Cutting a C₁₉H₁₁ radical with two pentagons and three hexagons into fragments: lower bounds in the Hubbard model

The molecule is C₁₉H₁₁, with the SMILES [CH]1C=C2c3ccccc3-c3c2c1cc1ccccc31. Its 19 carbons, numbered in that order, have one π orbital each, and the 23 bonds are 1–2–…–19, 1–12, 3–11, 4–9, 10–19 and 14–19. The Hamiltonian is H = −t Σ hᵢⱼ + U Σ nᵢ↑nᵢ↓, where hᵢⱼ = Σσ (c†ᵢσ cⱼσ + h.c.) hops along a bond. Here t = 1 and U = 4, so energies are in units of t.

We bound E₀, the lowest energy of this finite lattice model with 19 π electrons, using interacting pieces of at most six atoms.

Bounds are rounded outwards (lower ones down, upper ones up), unless marked “about”. Gaps and percentages come from the printed numbers.

From above, the best determinant found gives −10.237 and a matrix-product state of bond dimension 200 gives E₀ ≤ −12.479, with a hopping energy of −21.4. For a lower bound, put xᵢ = nᵢ − 1 and qᵢ = xᵢ²/2. Since Σxᵢ = 0, the on-site terms equal 4Σqᵢ, and any multiple μΣxᵢ can be subtracted. If H is cut into pieces, E₀ is at least the sum of their lowest eigenvalues, each taken over all electron numbers N and spins S (Anderson's bound).

Start with the pentagons and hexagons. Each term is shared equally among those of the five pieces that contain it. Here μ = 0. Like pieces share a row.

piece | how many | N, S | energy ≥
−(h₁₂ + h₁,₁₂ + h₂₃) − (1/2)(h₃,₁₁ + h₁₁,₁₂) + 4(q₁ + q₂) + 2(q₃ + q₁₂) + (4/3)q₁₁ | 1 | 5, 1/2 | −2.583
−(h₃₄ + h₉,₁₀) − (1/2)(h₃,₁₁ + h₄₉ + h₁₀,₁₁) + 2(q₃ + q₄ + q₉ + q₁₀) + (4/3)q₁₁ | 1 | 5, 1/2 | −2.853
−(h₄₅ + h₅₆ + h₆₇ + h₇₈ + h₈₉) − (1/2)h₄₉ + 2(q₄ + q₉) + 4(q₅ + q₆ + q₇ + q₈) | 2 | 6, 0 | −3.688
−(1/2)(h₁₀,₁₁ + h₁₁,₁₂ + h₁₄,₁₉) − (h₁₀,₁₉ + h₁₂,₁₃ + h₁₃,₁₄) + 2(q₁₀ + q₁₂ + q₁₄ + q₁₉) + (4/3)q₁₁ + 4q₁₃ | 1 | 6, 0 | −3.503

So E₀ ≥ −2.583 − 2.853 − 2×3.688 − 3.503 = −16.315. The pieces' ground states disagree: ⟨h₁₁,₁₂⟩ is 0.57 in {1, 2, 3, 11, 12} but 1.25 in {10, 11, 12, 13, 14, 19} (the trial state has 0.83), and ⟨q₁₁⟩ is 0.065 in {1, 2, 3, 11, 12} but 0.130 in {10, 11, 12, 13, 14, 19} (the trial state has 0.130). Moving a little of a term to the piece where it contributes the higher energy raises the sum.

The next table tunes the shares, then adds a free-electron piece that spans the whole graph (its minimum is −Σ|one-electron levels|), and then lets overlapping pieces trade terms Sᵢ·Sⱼ, xᵢxⱼ and longer hops that cancel in the sum. Each entry has its own tuned μ.

pieces | how many | atoms in each | equal | tuned | free piece | trades | gap/hopping energy | seconds
bonds | 23 | 2 | −30.86 | −30.77 | −22.41 | −22.41 | 46% | 6.0
stars (an atom and its neighbours) | 19 | 3–4 | −18.12 | −15.75 | −15.75 | −15.69 | 15% | 7.6
connected triples | 35 | 3 | −20.29 | −18.58 | −17.80 | −17.65 | 24% | 23
pentagons and hexagons | 5 | 5–6 | −16.32 | −16.14 | −15.81 | −15.67 | 15% | 11
connected sets of four | 63 | 4 | −20.13 | −15.43 | −15.43 | −14.77 | 11% | 170
bonds with all their neighbours | 23 | 4–6 | −17.73 | −15.01 | −15.01 | −14.06 | 7.4% | 140

For the bonds with all their neighbours, the three steps remove 52%, 0% and 18% of the equal shares' gap. The connected sets of four end above the pentagons and hexagons, although the latter have up to six atoms. Without the free piece, the tuned bonds do worse than simply dropping U, which gives about −26.48.

Here is a whole certificate on the pentagons and hexagons, with the shares from the column “free piece” rounded. Here μ = −0.1. A piece's slack is its mean in the trial state less its bound.

piece | copies | N, S | energy ≥ | slack
−h₁₂ − 0.9h₁,₁₂ − 0.8h₂₃ − 0.5h₃,₁₁ − 0.6h₁₁,₁₂ + 4(q₁ + q₂) + 2.2q₃ + 1.3q₁₁ + 2.4q₁₂ + 0.1(x₁ + x₂ + x₃ + x₁₂) − 0.1x₁₁ | 1 | 5, 1/2 | −2.168 | 0.466
−0.5(h₃₄ + h₉,₁₀) − 0.4(h₃,₁₁ + h₁₀,₁₁) − 0.6h₄₉ + 1.8q₃ + 2.4q₄ + 1.9q₉ + 2.2q₁₀ + 0.8q₁₁ + 0.1x₁₀ | 1 | 5, 1/2 | −1.341 | 0.606
−0.7h₄₅ − 0.2h₄₉ − (h₅₆ + h₆₇ + h₇₈) − 0.8h₈₉ + 1.6q₄ + 4(q₅ + q₆ + q₇ + q₈) + 2.1q₉ + 0.1(x₄ + x₅ + x₆ + x₇ + x₈ + x₉) | 1 | 6, 0 | −2.854 | 0.264
−0.4(h₁₀,₁₁ + h₁₄,₁₉) − 0.5h₁₀,₁₉ − 0.3h₁₁,₁₂ − 0.9(h₁₂,₁₃ + h₁₃,₁₄) + 1.8(q₁₀ + q₁₉) + 1.9(q₁₁ + q₁₄) + 1.6q₁₂ + 4q₁₃ + 0.2x₁₁ + 0.1x₁₃ | 1 | 6, 0 | −2.225 | 0.604
−0.9h₁₄,₁₅ − 0.4h₁₄,₁₉ − (h₁₅,₁₆ + h₁₆,₁₇ + h₁₇,₁₈) − 0.8h₁₈,₁₉ + 2.1q₁₄ + 4(q₁₅ + q₁₆ + q₁₇ + q₁₈) + 2.2q₁₉ + 0.1(x₁₄ + x₁₅ + x₁₆ + x₁₇ + x₁₈ + x₁₉) | 1 | 6, 0 | −3.180 | 0.380
−0.1(h₁,₁₂ + h₃,₁₁ + h₁₁,₁₂ + h₁₂,₁₃ + h₁₃,₁₄ + h₁₄,₁₅) − 0.2(h₂₃ + h₄₉ + h₈₉ + h₁₀,₁₁ + h₁₄,₁₉ + h₁₈,₁₉) − 0.5(h₃₄ + h₉,₁₀ + h₁₀,₁₉) − 0.3h₄₅ | 1 | free | −4.189 | 1.159

So E₀ ≥ −2.168 − 1.341 − 2.854 − 2.225 − 3.180 − 4.189 = −15.957. The slacks add up to 3.479, which is this certificate's gap up to rounding, and 33% of that lies in the free piece. The best entry in the table of all the cuts gives −14.06 ≤ E₀ ≤ −12.479.